Adsorbed layer on the centred rectangular lattice, with a hard core, V₆ and V₇

The infinite centred rectangular lattice consists of the integer points (x, y) with x + y even, with metric R² = x² + 2y². Each site has an occupation n = 0 or 1, and H = Σ V nᵢnⱼ, counting each pair once, with couplings labelled by symmetry class. No two particles may form a pair of class 1, 2, 3, 4 or 5. The particles model adatoms on the long-bridge sites of a bcc(110) face, ignoring any lower symmetry of the substrate.

class | R² | example | pairs per site
1 | 3 | (0,0) to (1,1) | 2
2 | 4 | (0,0) to (2,0) | 1
3 | 8 | (0,0) to (0,2) | 1
4 | 11 | (0,0) to (3,1) | 2
5 | 12 | (0,0) to (2,2) | 2
6 | 16 | (0,0) to (4,0) | 1
7 | 19 | (0,0) to (1,3) | 2

Bound the least energy per site E₀ at each coverage θ from 0 to close packing, for (V₆, V₇) = (2, −1), (5, 2) and (−4, 3).

With spatial averages θ = ⟨n⟩ and P = ⟨nᵢnⱼ⟩, the energy per site is E = V₆P₆ + 2V₇P₇. An inequality that holds in every state of a small cluster can be averaged over all the cluster's symmetry images. That makes it a linear constraint on these moments in any configuration, periodic or not. Below, a, b, c, … are the values on a cluster's sites, in order, and brackets give the classes of their pairs. Coexisting domains of two structures attain the chord between their points (θ, E). Kanamori's method proves a chord to be E₀ by writing E minus the chord as a sum of nonnegative terms.

For (2, −1), E = 2P₆ − 2P₇. A search of periodic cells suggests these structures, with moments (θ, P₆, P₇):
I: the empty lattice; (0, 0, 0); E = 0
II: particles only where x + 2y ≡ 0 mod 7 (7-site cell); (1/7, 0, 1/14); E = −1/7
III: particles only where 3x − y ≡ 0 mod 12 (6-site cell); (1/6, 1/6, 1/12); E = 1/6

On the triangle a (0,0), b (2,0), c (1,3) [ab excluded; ac, bc in class 7], the integer N = a+b−c has ⟨N⟩ = θ and ⟨N²⟩ = 3θ − 4P₇, so N(N−1) ≥ 0 gives L₁ = θ − 2P₇ ≥ 0.
Chord I–II is exact, as E + θ = L₁ + 2P₆ ≥ 0.
On the 7-site cluster a (0,0), b (2,0), c (−1,1), d (1,1), e (3,1), f (0,2), g (2,2) [ab, ac, ad, ae, af, ag, bc, bd, be, bf, bg, cd, cf, cg, de, df, dg, ef, eg, fg excluded; ce in 6], N = a+b+c+d+e+f+g has ⟨N⟩ = 7θ and ⟨N²⟩ = 7θ + 2P₆, so (N−1)(N−2) ≥ 0 gives L₂ = 1 − 7θ + P₆ ≥ 0.
Chord II–III is exact, as E − (13θ − 2) = L₁ + 2L₂ ≥ 0.
On (0,0), (4,0) [in class 6], L₃ = ⟨b(1−a)⟩ = θ − P₆ ≥ 0.
Also 1/6 − θ = (1/6)L₂ + (1/6)L₃, so III is close-packed.

So at chemical potential μ the ground state has θ = 1/7 for −1 < μ < 13. A linear program at fixed θ also bounds E₀, starting from the range that the one-site moment leaves each term alone (Fréchet's inequalities). The table gives its bound at the θ of II and III as larger clusters are admitted, and the worst gap there, relative to |E| = 1/6 of III.

θ | 1/7 | 1/6 | gap
each term alone (Fréchet) | −2/7 | −1/3 | 300%
plus L on ≤ 3 sites | −1/7 | −1/6 | 200%
plus L on ≤ 7 sites | −1/7 | 1/6 | 0

For (5, 2), E = 5P₆ + 4P₇. The candidates are:
I: θ = 0, E = 0
IV: particles only where x + 2y ≡ 0 mod 8 (8-site cell); (1/8, 0, 0); E = 0
II: θ = 1/7, E = 2/7
III: θ = 1/6, E = 7/6

Chord I–IV is exact, as E = 5P₆ + 4P₇ ≥ 0.
On a (1,−1), b (0,0), c (2,0), d (−1,1), e (1,1), f (3,1), g (0,2), k (2,2) [ab, ac, ad, ae, af, bc, bd, be, bf, bg, bk, cd, ce, cf, cg, ck, de, dg, dk, ef, eg, ek, fg, fk, gk excluded; df in 6; ag, ak in 7], N = a+b+c+d+e+f+g+k has ⟨N⟩ = 8θ and ⟨N²⟩ = 8θ + 2P₆ + 4P₇, so (N−1)(N−2) ≥ 0 gives L₄ = 1 − 8θ + P₆ + 2P₇ ≥ 0.
Chord IV–II is exact, as E − (16θ − 2) = 2L₄ + 3P₆ ≥ 0.
Chord II–III is exact, as E − (37θ − 5) = 3L₂ + 2L₄ ≥ 0.
So θ = 1/8 for 0 < μ < 16 and θ = 1/7 for 16 < μ < 37. At θ = 1/6 the linear program's bound, with Fréchet's inequalities always kept, drops from 7/6 to 5/6 without L₄. No other single L matters there.

For (−4, 3), E = −4P₆ + 6P₇. The candidates are:
I: θ = 0, E = 0
V: particles only where 2x + y ≡ 0 mod 8 (8-site cell); (1/8, 1/8, 0); E = −1/2
III: θ = 1/6, E = −1/6

Chord I–V is exact, as E + 4θ = 4L₃ + 6P₇ ≥ 0.
On a (−2,0), b (0,0), c (2,0), d (−1,1), e (1,1), f (0,2), g (2,2), k (−1,3), l (1,3), add these lines, whose means follow the arrows:
  −(b + d + e + f + g + k + l) → −7θ
  −ac → −P₆
  ak + bk + bl + cl → 4P₇
Over 20 allowed states the least sum is −1, so L₅ = 1 − 7θ − P₆ + 4P₇ ≥ 0.
Chord V–III is exact, as E − (8θ − 3/2) = (5/2)L₃ + (3/2)L₅ ≥ 0.
So θ = 1/8 for −4 < μ < 8.

The searches whose results were kept took 0.1 s, with candidate clusters and inequalities already listed.